The transverse-field Ising model on a polyhedron of 4 triangles and 4 quadrilaterals, at Γ = 0.5

With Pauli matrices on 8 sites, H = C − Γ Σ Xᵢ and C = Σ J ZᵢZⱼ over 14 bonds:
J = 1 on 1–2, 1–4, 1–7, 2–3, 2–8, 3–4, 3–5, 5–6, 6–7
J = −1 on 4–5, 4–7, 5–8, 6–8, 7–8
Bound the lowest energy E₀.

Bounds are rounded outwards (lower ones down, upper ones up), and the values g(b) are rounded down before they are summed. Errors come from the printed bounds.

C is least, −10, in 4 configurations, such as {1,3,6} down, which frustrates 2–8, 6–8. So −10 − 8×0.5 = −14 ≤ E₀ ≤ −10. Give each site half of its bonds' energy, of size at most ½Σ|J|. Xᵢ anticommutes with that, so E₀ ≥ −4×√(0.5² + 1.5²) − 4×√(0.5² + 2²) ≥ −14.571. That ignores frustration. Sharing out only 0.3C, and bounding the rest by C's minimum, E₀ ≥ −0.7×10 − 4×√(0.5² + 0.45²) − 4×√(0.5² + 0.6²) ≥ −12.815.

No off-diagonal element is positive, so E₀ ≥ min Hψ/ψ over configurations, for any ψ > 0 (Barta). Take ψ = r^(C/2) with r = 0.58. If flipping site i raises C by 2bᵢ, then Hψ/ψ = Σ g(bᵢ) with g(b) = −b/2 − 0.5×0.58ᵇ, which is at least −2.057 at b = 4, −1.598 at 3, −1.169 at 2, −0.79 at 1, −0.5 at 0, −0.363 at −1, −0.487 at −2, −1.063 at −3, −2.419 at −4. The worst configuration at each value of C:
C | configurations | down spins of the worst | Hψ/ψ
−10 | 4 | {1,3,6} | 3g(4) + 2g(3) + 2g(1) + g(0) ≥ −11.447
−8 | 4 | {1,2,3,6} | 3g(4) + g(2) + 3g(1) + g(−1) ≥ −10.073
−6 | 10 | {2,4,5} | 2g(3) + 3g(2) + 2g(1) + g(−2) ≥ −8.77
−4 | 36 | {2,4,5,6,7} | g(4) + 3g(3) + 2g(0) + g(−2) + g(−3) ≥ −9.401
−2 | 48 | {1,3,5,6} | g(4) + g(3) + g(2) + 2g(1) + g(−1) + g(−2) + g(−4) ≥ −9.673
0 | 52 | {1,2,3,5,6} | g(4) + g(2) + g(1) + g(0) + 3g(−1) + g(−4) ≥ −8.024
2 | 52 | {4,5,6,7} | g(4) + 2g(1) + 2g(0) + 2g(−3) + g(−4) ≥ −9.182
4 | 28 | {2,5,6,7} | g(3) + 2g(1) + 3g(−2) + g(−3) + g(−4) ≥ −8.121
6 | 12 | {1,3,5,6,7} | 3g(1) + g(0) + g(−3) + 3g(−4) ≥ −11.19
8 | 8 | {1,5,6,7} | g(1) + 2g(−1) + 2g(−2) + g(−3) + 2g(−4) ≥ −8.391
10 | 2 | {5,6,7} | 2g(−1) + 2g(−2) + 2g(−3) + 2g(−4) ≥ −8.664
So Barta's bound is E₀ ≥ −11.447.

The eigenvector certifies −10.86475 ≤ E₀ ≤ −10.86474. It has mean X ≈ 0.31, and weight ≈ 0.91 on the 4 minima of C. Optimized Barta and Rayleigh bounds, with sizes counted after symmetry, and errors from that upper end relative to the 0.86474 that it gains below −10:
  log ψ ∝ C (1 parameter): −11.438 (66%) and −10.703 (19%)
  a weight per bond (8 parameters): −11.026 (19%) and −10.783 (9.5%)
  + ZᵢZⱼ at distance 2 (18 parameters): −10.901 (4.2%) and −10.847 (2.1%)
  + any function of each bᵢ (27 parameters, 0.1 s): −10.8699 (0.60%) and −10.8624 (0.27%)
Minimizing ⟨H⟩ subject only to ⟨O†O⟩ ≥ 0 needs no enumeration. It gives −11.239 (43%; 60 moments) with O spanned by 1 and single Paulis, −11.039 (20%; 131 moments) with bond ZZ too and −10.8670 (0.26%; 797 moments, 0.6 s) with all bond strings.

The two simple lower bounds at other fields, each retuned, with wC shared out among the sites and the rest bounded by C's minimum:
Γ | w | anticommutation ≥ | r | Barta ≥ | E₀ ≤
0.25 | 0.15 | −11.41 | 0.49 | −10.60 | −10.34
1 | 0.6 | −15.63 | 0.687 | −13.70 | −12.45
3 | 1 | −27.84 | 0.8523 | −26.58 | −25.23
10 | 1 | −81.24 | 0.9512 | −80.81 | −80.35